Stretching zero-point energy of the arsine cation

Consider the 3 bonds of the arsine cation (SMILES [AsH3+]), leaving out all other motion: 1, 2 and 3 are As–H (1.500 Å, a = 1.55 Å⁻¹). With Δrᵢ a bond's extension and aᵢ its Morse parameter, let xᵢ = aᵢΔrᵢ ∈ ℝ, pᵢ = −i∂/∂xᵢ and yᵢ = 1 − exp(−xᵢ). Wilson's kinetic matrix and B3LYP/def2-TZVPP force constants, rounded and without couplings under 0.4%, give symmetric matrices g and f. In cm⁻¹, H = p·gp + y·fy, with

p·gp = 40.7(p₁² + p₂² + p₃²) − 0.41(p₁p₂ + p₁p₃ + p₂p₃),
y·fy = 32500(y₁² + y₂² + y₃²) − 990(y₁y₂ + y₁y₃ + y₂y₃).

Bound its lowest eigenvalue E. All claims are about this model, not about experiment.

Bounds, including any figure marked "at least" or "at most", are rounded outwards (lower ones down, upper ones up); within lower bounds, ε and d·η/2 are rounded up, and the bonds' energies down, while the full N is shrunk slightly. The percentages below come from the printed numbers.

Uncoupled, each bond would be a Morse oscillator with energy √(gᵢᵢfᵢᵢ) − gᵢᵢ/4, in all 3·1139.934 = 3419.802. Since |2gᵢⱼpᵢpⱼ| ≤ ε(gᵢᵢpᵢ² + gⱼⱼpⱼ²) for ε = |gᵢⱼ|/√(gᵢᵢgⱼⱼ), and likewise for f, paying for the cross terms leaves the shares (0.988, 0.988, 0.988) of the gᵢᵢ and (0.968, 0.968, 0.968) of the fᵢᵢ. So E ≥ 3·1114.69 = 3344.07, and with one quantum in bond 1 the next level is at least 5513.14.

Completing a square with any vector field F(x) gives p·gp ≥ div F − F·g⁻¹F. Take F = N(y − η) for a matrix N with diagonal d, so that div F = Σdᵢ(1 − yᵢ), and put η = f⁻¹d/2. What remains is a quadratic form, and

E ≥ tr N − d·η/2 whenever f − Nᵀg⁻¹N ⪰ 0.

For N = diag(1126.7, 1126.7, 1126.7) that matrix has the pivots 1310, 982, 6.32, and E ≥ 3380.1 − 30.22. The choice N = √(gf) makes the matrix vanish. Its trace is half the sum of the harmonic frequencies 2253.5, 2323.5, 2323.5, which before their rounding is at least 3450.23549. It has d = (1150.08, 1150.08, 1150.08) and η = (0.0182, 0.0182, 0.0182), whose unrounded values give d·η/2 ≤ 31.48240. A rounded version that passes the test exactly is N = [1150.07, −11.67, −11.67; −11.67, 1150.07, −11.67; −11.67, −11.67, 1150.07], which gives 3418.728.

From above, take the product of exp(−bᵢ(1 − mᵢ)xᵢ + bᵢyᵢ), with b = (28.26, 28.26, 28.26) and means ⟨y⟩ = m = (0.0182, 0.0182, 0.0182). Its energy is 1693.8730 (kinetic) + 1693.6571 (variances) + 31.3121 (m·fm). Ritz's method multiplies it by polynomials in y. Each distance below is to the best opposite bound, 3418.753625 or 3418.753626, relative to the anharmonic correction 31.48240.

method | bound | distance | time
N diagonal | ≥ 3349.88 | 219% | 20 ms
N full (9 entries) | ≥ 3418.75309 | 0.0017% | 4 ms
degree 0 (1 function) | ≤ 3418.843 | 0.28% | 20 ms
degree 2 (10 functions) | ≤ 3418.7547 | 0.0034% | 20 ms
degree 4 (35 functions) | ≤ 3418.753628 | 9.5×10⁻⁶% | 20 ms
degree 6 (84 functions) | ≤ 3418.753626 | 3.2×10⁻⁶% | 20 ms

Temple's inequality, with the variance 6.842×10⁻⁵ at degree 6 and the next level's bound 5513.14, gives E ≥ 3418.753625. That beats the full N. So 3418.753625 ≤ E ≤ 3418.753626 for the arsine cation, and the uncoupled value is too high by at least 1.0.

Relative to the diagonal, bonds 1 and 2 are coupled by −0.005 in g and −0.015 in f, and their y's have correlation 0.005 in the Ritz state. Ignoring it in every pair costs at most 69 from below (N diagonal) and at most 0.090 from above (a product).

For other masses, recalculate the full N, and the Ritz value at degree 6 with b and m adapted to the new g. A deuteron on bond 1 makes g₁₁ = 20.62 and 3092.5028 ≤ E ≤ 3092.5032.

Gaps and ratios use the printed bounds unless stated. Intermediate decimals and uncertified values are each rounded from full precision. The final lower bound is from Temple's inequality. The rounded N that is printed proves less.